Gap of an XYZ ferromagnet at its factorizing field on the dice lattice

Spins ½ sit on the dice lattice (each hub site has 6 neighbours; each rim site has 3 neighbours). H sums a term h over the bonds: P + 3Q, where P projects on 2|↑↑⟩ − 3|↓↓⟩ and Q on the singlet. Bound the least nonzero level Δ in the limit of large tori.

All bounds are rounded outwards (lower ones down, upper ones up). The percentage width comes from the printed bounds.

In Pauli matrices, h = 1 − (51/52)XX′ − (27/52)YY′ − (1/2)ZZ′ − (5/52)(Z + Z′). The two uniform products of |↑⟩ ± (√6/3)|↓⟩ have zero energy, and overlap by 1/5 per site.

Upper bounds. Call one ground state's spin 0 and the orthogonal spin 1. Then h gives 01 the energy 51/26 and 11 the energy 1/13, with amplitude −27/26 for 01 ↔ 10 and −√6/13 for 01 ↔ 11. Waves of a few flips become orthogonal to both ground states on large tori. One flip spread evenly over all sites costs 4 × 12/13 = 48/13. The normalized uniform waves of one flip on hub sites, one flip on rim sites and two on bonds have the matrix [[153/13,−81√2/26,−6/13], [−81√2/26,153/26,−3√2/13], [−6/13,−3√2/13,359/26]], whose lowest level gives Δ ≤ 3.51. The best one-flip Bloch wave found gives Δ ≤ 3.53. Bloch waves of all configurations within 1, 2 moves of one flip (9, 45 per cell, 0.05 s) give 3.51, 3.50, and 99.5% of the best one's weight is on single flips. Allowing up to 4 moves gains nothing in the first 3 digits.

Lower bounds come from H² ≥ γH. In H², products of disjoint bonds are ≥ 0, and adjacent ones obey {h,h′} ≥ −c(h + h′), with c set by the worse parity sector of three spins:
on ↓↑↑, ↑↓↑, ↑↑↓, ↓↓↓: h + h′ = [[47,−39,0,−12], [−39,78,−39,0], [0,−39,47,−12], [−12,0,−12,36]]/26, {h,h′} = [[624,−1833,1665,−684], [−1833,3042,−1833,936], [1665,−1833,624,−684], [−684,936,−684,648]]/676, c = 0.8519 ≤ 0.852
Also h ≤ h² ≤ 3h. So each bond is left with γ = 1 − 7 × 0.852 ≈ −5.0, which proves nothing.

Knabe's argument squares the star of bonds at each site, which counts each adjacent pair once and each h² twice. The star of 6 at hub sites has gap ≥ 1.314 and the star of 3 at rim sites has gap ≥ 1.115 (a root of 169x³ − 1690x² + 4200x − 2817). Then each bond is left with γ = 1.314 + 1.115 − 3 ≈ −0.57, which proves nothing.
The squares of bonds have gap ≥ 1.587 (a root of 169x³ − 2366x² + 8062x − 7512). Square each instead, correct the count of h², and pay c for the adjacent pairs left over. Then each bond is left with γ = 2 × 1.587 − 3 − 3 × 0.852 ≈ −2.4, which proves nothing.

A semidefinite program instead splits H² − γH, sharing out its nearby products and each P and Q among clusters so that every cluster's operator is ≥ 0:
clusters added | shapes so far | unknown weights | Δ ≥ | seconds
three connected sites | 3 | 6 | fails (≈ −3.3) | 0.02
a site with its neighbours and all their mutual bonds | 5 | 13 | 1.13 | 0.1
loops of 4 and 6 sites | 7 | 24 | 2.56 | 0.2
all connected sets of 4 | 13 | 66 | 2.65 | 0.3
all connected sets of 5 | 40 | 376 | 3.13 | 1
two loops with a common bond, up to 7 sites | 42 | 408 | 3.26 | 1
Without the products of disjoint bonds, the last row would give 1.20.

So 3.26 ≤ Δ ≤ 3.50, a width of 6.9% of the upper bound.